Randomly frozen atoms in a harmonic zigzag chain: the zero-point energy

Atoms of mass 1 on the infinite zigzag chain (short bonds join i to i + 1, and long bonds i to i + 2) have one displacement x each. A site has 2 short bonds and 2 long bonds. A bond costs ½K(x_i − x_j)², with K = 4 (short) and 1 (long), and each site has a tether 4x². Independently, with probability 1/2, each atom is frozen in place.
Bound the quantum ground-state energy per atom, e, with ħ = 1.

Bounds and ranges, including those in percent, are rounded outwards (lower ends down, upper ends up). Gaps and other percentages come from the printed bounds.

Let ξ = 1 or 0 be the factor on an atom's inverse mass, so that ξ_k = ⟨ξᵏ⟩ = 1/2 for every k ≥ 1. With D the force-constant matrix in mass-weighted coordinates, e = ½ tr √D per atom. This is 2.089159 to 2.089160 if every ξ = 1, and 0 if every ξ = 0. It is jointly concave in the ξ's and, as a trace norm, jointly convex in their square roots. By Jensen's inequality, the uniform crystal with ξ = 1/2 gives e ≤ 1.478, and that with ξ = 1/4 = ⟨√ξ⟩² gives e ≥ 1.044. The latter is also the energy of two pure domains, up to rounding.

At most μ₀ = 1/2 mode per atom can have ω > 0. The moments μ_k = tr Dᵏ per atom are sums over closed walks on the atoms. Staying has the weight 18/m, and stepping along a bond −K/m. Using one atom j times brings a factor ξ_j:
μ₁ = 18ξ₁ = 9
μ₂ = 324ξ₂ + 34ξ₁² = 341/2
μ₃ = 5832ξ₃ + 1836ξ₁ξ₂ − 96ξ₁³ = 3363
μ₄ = 104976ξ₄ + 44064ξ₁ξ₃ + 22546ξ₂² − 5628ξ₁²ξ₂ + 128ξ₁⁴ = 68445

Now 2e sums ω over the modes, and μ_k sums ω²ᵏ. By Hölder's inequality, e ≤ ½√(μ₀μ₁) ≤ 1.0607 and e ≥ ½√(μ₁³/μ₂) ≥ 1.0338. Polynomials that are nonnegative for ω ≥ 0 and have no odd power beyond ω, summed over the modes, do better:
(ω − 4)²(ω − 5)²(ω² + 18ω + 101) = ω⁶ − 102ω⁴ + 6141ω² − 29160ω + 40400 ≥ 0, so 58320e ≤ 40400μ₀ + 6141μ₁ − 102μ₂ + μ₃, or e ≤ 1.0536.
ω(ω − 4)²(ω − 5)²(101ω³ + 1818ω² + 11821ω + 29160) = 101ω⁸ − 8682ω⁶ + 291381ω⁴ − 5769200ω² + 11664000ω ≥ 0, so 23328000e ≥ 5769200μ₁ − 291381μ₂ + 8682μ₃ − 101μ₄, or e ≥ 1.0513.

Such polynomials with n double roots need the moments up to μ_2n, and the best roots are Gauss nodes. The moments are exact, from an expansion in the fluctuations of ξ with the listed number of terms.
n | μ_2n/μ_(2n−1) | terms | e ≥ | e ≤ | gap/upper bound | seconds from n − 1 to n
2 | 20.4 | 304 | 1.05226 | 1.05329 | 0.098% | 0.003
3 | 21.3 | 1368 | 1.053100 | 1.053145 | 0.0043% | 0.005
4 | 21.8 | 5230 | 1.053138 | 1.053141 | 0.00028% | 0.01
In all, 1.053138 ≤ e ≤ 1.053141.

The random mixture lies 0.819% to 0.820% above two pure domains. At other probabilities, with n = 8:
probability | μ₁ | μ₂ | e ≥ | e ≤ | excess over domains
0.1 | 16.2 | 319.14 | 1.883493 | 1.883494 | 0.172% to 0.173%
0.25 | 13.5 | 262.125 | 1.573504 | 1.573505 | 0.423% to 0.424%
0.75 | 4.5 | 83.125 | 0.528509 | 0.528510 | 1.190% to 1.191%
0.9 | 1.8 | 32.74 | 0.211846 | 0.211847 | 1.402% to 1.404%